Consistent marginals for the pair of XX chains with Ising rungs

Each cell n ∈ ℤ has two spins ½, with Pauli matrices (Xₙ, Yₙ, Zₙ) and (X′ₙ, Y′ₙ, Z′ₙ), and

H = Σₙ [XₙXₙ₊₁ + YₙYₙ₊₁ + X′ₙX′ₙ₊₁ + Y′ₙY′ₙ₊₁ − ZₙZ′ₙ].

Bound the ground-state energy per cell, e, by requiring a cluster's density matrix to look translation invariant.

Gaps and percentages come from the printed, rounded numbers, unless stated otherwise.

On the consecutive sites 1, 1′, 2, 2′, 3, 3′, 4 (written 1…4), sharing each term equally among its copies gives

K = (1/3) (X₁X₂ + X₂X₃ + X₃X₄ + Y₁Y₂ + Y₂Y₃ + Y₃Y₄) + (1/2) (X′₁X′₂ + X′₂X′₃ + Y′₁Y′₂ + Y′₂Y′₃) − (1/3) (Z₁Z′₁ + Z₂Z′₂ + Z₃Z′₃),

whose translates add up to H. The sectors of K begin at −3.05113 for even parity of the number of steps down from all spins up and −3.05113 for odd. So e ≥ −3.0512 (bounds are verified and rounded outwards). Averaged over translations, the true state has the same reduced density matrix (marginal) on sites 1…3 and on 2…4, and minimizing ⟨K⟩ under that condition raises the bound to −2.9618. To see what matters, each row below requires one more operator to have the same mean on all its copies in the cluster. Each was picked for its gain and simplicity, from up to 13 tried at that step.

operator | copies' means in the previous optimal density matrix | e ≥ | part of the full gain so far | lost if only this row is dropped (from unrounded values)
ZₙZₙ₊₁ | −0.80, −0.25, −0.80 | −2.9888 | 70% | 80%
ZₙZ′ₙ | 0.45, 0.23, 0.27 | −2.9657 | 96% | 28%
ZₙZ′ₙ₊₁ | −0.154, −0.229 | −2.9623 | 99% | 4%

The multipliers of these conditions add terms that cancel between translates. Rounded, they give the certificate

K′ = 0.35 X₁X₂ + 0.3 X₂X₃ + 0.35 X₃X₄ + 0.35 Y₁Y₂ + 0.3 Y₂Y₃ + 0.35 Y₃Y₄ + 0.5 X′₁X′₂ + 0.5 X′₂X′₃ + 0.5 Y′₁Y′₂ + 0.5 Y′₂Y′₃ − 0.15 Z₁Z′₁ − 0.5 Z₂Z′₂ − 0.35 Z₃Z′₃ − 0.15 Z₁Z₂ + 0.25 Z₂Z₃ − 0.1 Z₃Z₄ + 0.1 Z₁Z′₂ − 0.1 Z₂Z′₃.

The sectors of K′ begin at −2.96662 for even parity and −2.96662 for odd. So e ≥ −2.9667. The last row's −2.9623 uses the multipliers before rounding, and the full −2.9618 uses all the conditions, in separate certificates.

Matrix-product states of bond dimension χ give e ≤ −2.365 (χ = 2), −2.628 (χ = 4), −2.668 (χ = 8), −2.681 (χ = 16) and −2.686 (χ = 32). The best product state found has −2.000, so the correlation energy is about 0.686. The table's three lower bounds impose no condition, equal means for the terms of H, and equal marginals. The gap from the third to −2.686 is given relative to the correlation energy.

best cluster tried of each length | states | no condition | terms of H | marginals | gap | time
1…2′ | 16 | −4.124 | −4.124 | −4.124 | 210% | 0.03 s
1…3 | 32 | −3.536 | −3.532 | −3.508 | 120% | 0.03 s
1′…4 | 64 | −2.977 | −2.977 | −2.968 | 41% | 0.05 s
1…4 | 128 | −3.0512 | −2.9651 | −2.9618 | 40% | 0.1 s
1…4′ | 256 | −3.135 | −2.9618 | −2.9618 | 40% | 1 s

Hence −2.9618 ≤ e ≤ −2.686. The lower bound comes from the marginals on sites 1…4′, by a separate certificate that is not printed. On sites 1…4′, operators outside H add nothing to the digits of −2.9618.

uncertified mean | optimum on 7 spins | on 8 | trial state
XₙXₙ₊₁ | −0.674 | −0.674 | −0.596
YₙYₙ₊₁ | −0.674 | −0.674 | −0.596
X′ₙX′ₙ₊₁ | −0.674 | −0.674 | −0.596
Y′ₙY′ₙ₊₁ | −0.674 | −0.674 | −0.596
ZₙZ′ₙ | 0.268 | 0.268 | 0.301
ZₙZₙ₊₁ | −0.522 | −0.522 | −0.443
ZₙZ′ₙ₊₁ | −0.178 | −0.178 | −0.166

The optimum has entropy 1.00 bits on sites 1…4 but 2.19 on 1…3, a drop that no translation-invariant state can have. On 1…4′ the drop is 1.9 bits.

With coefficient g on O = ZₙZ′ₙ, equal marginals within sites 1…4 and freshly optimized trial states with χ ≤ 16 give:

g | e ≥ | e ≤ | product state | gap | ⟨O⟩ at the optimum | in the trial state
−0.25 | −2.837 | −2.550 | −2.000 | 52% | 0.066 | 0.068
−0.5 | −2.862 | −2.575 | −2.000 | 50% | 0.133 | 0.137
−1 | −2.9618 | −2.681 | −2.000 | 41% | 0.268 | 0.292
−1.5 | −3.129 | −2.874 | −2.000 | 29% | 0.400 | 0.470
−2 | −3.361 | −3.143 | −2.000 | 19% | 0.523 | 0.602